Delsarte–Yudin and Cohn–Woo three-point bounds for 29 particles on the sphere S⁷ with the long-range repulsion −√r

N = 29 classical particles lie on the unit sphere in ℝ⁸, and r is the chord between two. The energy E sums −√r over all 406 pairs, and E₀ is its minimum.

Bounds are rounded outwards (lower ones down, upper ones up). The percentages that pairs and triples leave or close come from the printed bounds.

With t = x·y = 1 − r²/2, a pair has f(t) = −(2 − 2t)^(1/4). The zonal polynomials of S⁷ are P₁ = t, P₂ = (8t² − 1)/7, P₃ = (10t³ − 3t)/7, P₄ = (40t⁴ − 20t² + 1)/21, … By the addition theorem, each structure factor S_k = 1 + (2/29) Σ_pairs P_k(t) is a sum of squares. For h = Σ c_k P_k,
E = 420.5 c₀ − 14.5 h(1) + Σ_pairs (f − h) + 14.5 Σ_(k≥1) c_k S_k,
so E₀ ≥ 420.5 c₀ − 14.5 h(1) if h ≤ f and c₁, c₂, … ≥ 0.

Where should h touch f? The uniform moments are ⟨t^j⟩ = 0, 1/8, 0, 3/80, … If S₁ to S_m vanished, a particle's 28 partners would have Σ t^j = 29⟨t^j⟩ − 1 = −1, 21/8, −1, 7/80, … up to j = m. Rule m, the Gauss or Radau quadrature for these sums, puts w partners at each root t of a polynomial. As f's derivatives are nonnegative, its Hermite interpolant there is an h ≤ f. Each has c_k ≥ 0, and proves E₀ ≥ 14.5 Σ w f. The last column is the rule's own 1 + Σ w P_(m+1)(t), which no real configuration can make negative. All entries are calculated from the unrounded t and w.
m | polynomial | t (w) | f(t) | lower bound | S_(m+1)
1 | 28t + 1 | −1/28 (28) | −1.200 | −487.08 | −3.0
2 | (t + 1)(216t − 13) | −1 (2.53), 0.060 (25.47) | −1.414, −1.171 | −484.320 | −2.2
3 | 160t² + 56t − 13 | −0.509 (8.17), 0.159 (19.83) | −1.318, −1.139 | −483.5597 | 0.91
At m = 4 the rule needs w = −3.5 at t = −1. Rule 3 has S₅ = 1.9, S₆ = 0.95, S₇ = 0.50, S₈ = 1.1, S₉ = 1.2, and nothing negative up to k = 16, so by duality those degrees add nothing.

For an explicit h of degree 3, round the nodes to −0.5, −0.5, 0.15, 0.15 (doubled where h is tangent). Calculated unrounded and shown to 6 decimals, f's divided differences are
order 0: −1.316074, −1.316074, −1.141858, −1.141858
order 1: 0.219346, 0.268024, 0.335841
order 2: 0.07489, 0.104333
order 3: 0.045297
h = −1.316074 + 0.219346(t + 0.5) + 0.07489(t + 0.5)² + 0.045297(t + 0.5)²(t − 0.15)
= −1.189377 + 0.298765t + 0.113393t² + 0.045297t³
= −1.175203 + 0.312355 P₁ + 0.099219 P₂ + 0.031708 P₃.
Here f − h = (t + 0.5)²(t − 0.15)² f⁽⁴⁾(ξ)/24 ≥ 0, h(1) = −0.73192 and E₀ ≥ −483.561.

Could real particles follow rule 3? Call its shells A, B. The polynomials ℓ_a = Σ ℓ_ak P_k that are 1 on shell a and 0 on the others are 0.2384 − 1.4949 P₁, 0.7616 + 1.4949 P₁. Sums of their products would be uniform averages, so a pair in shell c, at t, would carry 29 Σ ℓ_ak ℓ_bk P_k(t)/n_k − ℓ_a(1)δ_bc − ℓ_b(1)δ_ac triangles with the other sides a and b, where n_k = 1, 8 counts harmonics. The table uses the unrounded t and ℓ.
ab on c | Gram determinant | count
AA on A | −0.043 | 0.034
AB on A | 0.538 | 7.136
BB on A | 0.664 | 12.694
AA on B | 0.538 | 2.94
AB on B | 0.664 | 5.23
BB on B | 0.932 | 13.6
The count is positive, although a negative determinant forbids the triangle, for AA on A. About one particle, each of its B partners would see others at azimuthal cosines −0.549 (×5.23), 0.138 (×13.6), so (from the unrounded values) their structure factors on S⁶ would start 0, 0, 0.26, 1.1, 1.81, 0.8.

For three distinct particles x, y, z let u = x·y, v = x·z, p = y·z − uv and q = (1 − u²)(1 − v²). The zonal polynomials of the azimuths about x become Q₀ = 1, Q₁ = p, Q₂ = (7p² − q)/6, Q₃ = (3p³ − pq)/2, Q₄ = (33p⁴ − 18p²q + q²)/16, Q₅ = (143p⁵ − 110p³q + 15pq²)/48, … Averaged over triples, M_k[i, j] = 27⟨u^i v^j Q_k⟩ + ⟨u^(i+j) (1 − u²)^k⟩ is positive semidefinite, by the same addition theorem, and the Gram determinant requires q ≥ p². A semidefinite program adds this up to total degree D, and interval arithmetic verifies its bound.
D | moments | nearest shells t (w) with w > 0.06, uncertified | lower bound | seconds
6 | 22 | −0.51 (8.2), 0.16 (19.8) | no gain | 0.2
8 | 40 | −0.51 (8.2), 0.16 (19.8) | no gain | 0.3
10 | 66 | −0.51 (8.2), 0.08 (0.1), 0.16 (19.8) | −483.5595 | 0.9
12 | 101 | −0.51 (8.2), 0.16 (19.8) | no gain | 1.3
14 | 146 | −0.51 (8.2), 0.16 (19.8) | no gain | 3.8

The best of 1000 numerical descents has, numerically, the same distances around every particle. Its pairs lie at t = −0.597 (×58), −0.403 (×58), 0.051 (×58), 0.085 (×58), 0.170 (×58), 0.204 (×58), 0.240 (×58), where f = −1.337, −1.294, −1.174, −1.163, −1.135, −1.123, −1.110 (at the unrounded t). Its verified energy gives −483.5595 ≤ E₀ ≤ −483.5276. Random positions average −476.198, so the correlation energy (the amount that the upper bound saves) is 7.330. Pairs alone leave 0.44% of the correlation energy. Triples close 0% of that at D = 6, 0% at D = 8, 0.6% at D = 10, 0.6% at D = 12 and 0.6% at D = 14, leaving 0.44%.